²³Ne in the d5/2–s1/2–d3/2 shell model with a contact force, spin 1/2

²³Ne is modelled as two protons and five neutrons outside an inert ¹⁶O core, in the finite basis of the orbits 0d5/2, 1s1/2 and 0d3/2 at ε = 0, 0.9 and 5.1 MeV. They interact only through the contact force −C b³ δ(r₁ − r₂), for oscillator orbitals of length b, with C = 40 MeV for pairs of isospin 0 and 50 MeV for isospin 1. Bound E, the lowest of the 572 levels with spin I = 1/2.

Bounds are rounded outwards (lower ones down, upper ones up). Gaps come from the printed numbers, and each set of other percentages is rounded to sum to 100%, counting any unlisted rest.

Diagonal elements of the interaction V, in MeV:
d5/2–d5/2, J = 0…5: −2.50, −1.09, −0.57, −0.61, −0.24, −0.95
d5/2–s1/2, J = 2, 3: −0.32, −0.79 (T = 0) and −0.60, 0 (T = 1)
d5/2–d3/2, J = 1…4: −2.40, −0.95, −0.50, −0.95 (T = 0) and 0, −0.29, 0, −0.95 (T = 1)
s1/2–s1/2, J = 0, 1: −2.03, −1.63
s1/2–d3/2, J = 1, 2: −0.79, −0.48 (T = 0) and 0, −0.40 (T = 1)
d3/2–d3/2, J = 0…3: −1.67, −0.80, −0.33, −0.80
Between J = 0 pairs in d5/2, s1/2, d3/2, V ≈ [−2.50, −0.86, −2.04; −0.86, −2.03, −0.70; −2.04, −0.70, −1.67].

Average over all determinants of protons (d5/2)², neutrons (d5/2)⁵. Pair counts times means of the unrounded V, isospin 0 then 1, are (35/6)·(−0.857) + (91/6)·(−0.500) for d5/2–d5/2. With Σε = 0, this centroid, taken without regard to spin, is −12.58.

H is the sum over 21 pairs of V + (ε₁ + ε₂)/6, whose lowest eigenvalues, with their (J, T), are at least −4.134 (0, 1), −3.149 (1, 0), −1.408 (2, 1) and −1.276 (3, 0). So E ≥ 21·(−4.134) ≥ −86.82. By Sasaki's bound one pair state holds at most (7 − 1)/2 = 3 pairs, so filling the multiplets gives E ≥ 9·(−4.134) + 9·(−3.149) + 3·(−1.408) ≥ −69.78.

Minimizing ⟨H⟩ over two-body density matrices that obey necessary conditions gives a lower bound. Coupled to good angular momentum, the matrix has 63 entries, with ⟨I²⟩ = 3/4 and ⟨T²⟩ ≥ 15/4. D, Q and G require ⟨O†O⟩ ≥ 0 for O = aa, a†a† and a†a, and T1 and T2 require ⟨O†O + OO†⟩ ≥ 0 for a†a†a† and a†a†a, in blocks labelled by the rank and isospin of O. Where a row's optimum clearly violates a block not yet imposed, one is named. The last row gives up isospin averaging, to fix exactly Z = 2 valence protons.
conditions | blocks, largest size | E ≥ | gap | violated eigenvalue | time
D | 10, 5 | −61.17 | 970% | G(1, 0): −3.2 | 40 ms
DQ | 20, 5 | −60.49 | 955% | G(1, 0): −2.5 | 50 ms
DG | 22, 8 | −22.76 | 124% | T2(3/2, 1/2): −0.16 | 70 ms
DQG | 32, 8 | −22.76 | 124% | T2(3/2, 1/2): −0.16 | 80 ms
+T1 | 45, 22 | −22.74 | 124% | T2(3/2, 1/2): −0.14 | 0.2 s
+T2 | 60, 66 | −20.52 | 75% | – | 0.7 s
+sharp Z | 64, 130 | −19.39 | 50% | – | 16 s
From above, diagonalization (6,457 states, 0.7 s) gives −17.12. So −19.39 ≤ E ≤ −17.12 MeV, with the lower bound from the +sharp Z row, whose own certificate isn't printed. Gaps to that upper bound are shares of 4.54 MeV, the trial state's gain below the centroid.

In the trial state, the DQG certificate's squares make up its gap of 5.64 MeV (G 67%, D 33%). Of its 12 G blocks, these matter most. Listed, from unrounded values, are the lowest eigenvalue at the DQ optimum, the MeV lost if the block is dropped, its squares' value in the trial state, and the main transitions in its leading square.
block | eigenvalue | loss | value | transitions
(1, 0) | −2.50 | 5.3 | 0.62 | 55% d3/2→d5/2, 30% d3/2→d3/2, 8% s1/2→s1/2
(3, 0) | −1.16 | 4.7 | 0.55 | 43% d3/2→d3/2, 34% d3/2→d5/2, 21% d5/2→d5/2
(2, 0) | −1.24 | 2.2 | 0.93 | 62% d3/2→s1/2, 19% s1/2→d5/2, 10% d5/2→s1/2
(1, 1) | −0.67 | 1.2 | 1.57 | 56% d3/2→d5/2, 15% d5/2→d5/2, 15% s1/2→s1/2
(5, 0) | −0.50 | 0.026 | 0.04 | 100% d5/2→d5/2
(4, 0) | −0.58 | 0.0083 | 0.04 | 86% d3/2→d5/2, 14% d5/2→d3/2

The orbits' occupations (uncertified), and the number of pairs in the fullest J = 0 isotriplet:
optimum | d5/2 | s1/2 | d3/2 | pairs
DQ | 3.82 | 2.00 | 1.18 | 14.13
DQG | 5.08 | 1.45 | 0.47 | 2.39
+T1 | 5.05 | 1.43 | 0.52 | 2.39
+T2 | 5.51 | 1.04 | 0.45 | 2.28
diagonalization | 5.42 | 1.28 | 0.30 | 2.26

With ⟨H⟩ ≤ −17.12 added, the last rung proves that the lowest state has, on average, 3.01 to 6.86 nucleons in d5/2, 0.00 to 3.62 in s1/2 and 0.00 to 1.35 in d3/2. So d5/2 holds at least 0.14 fewer than the 7 of simple filling.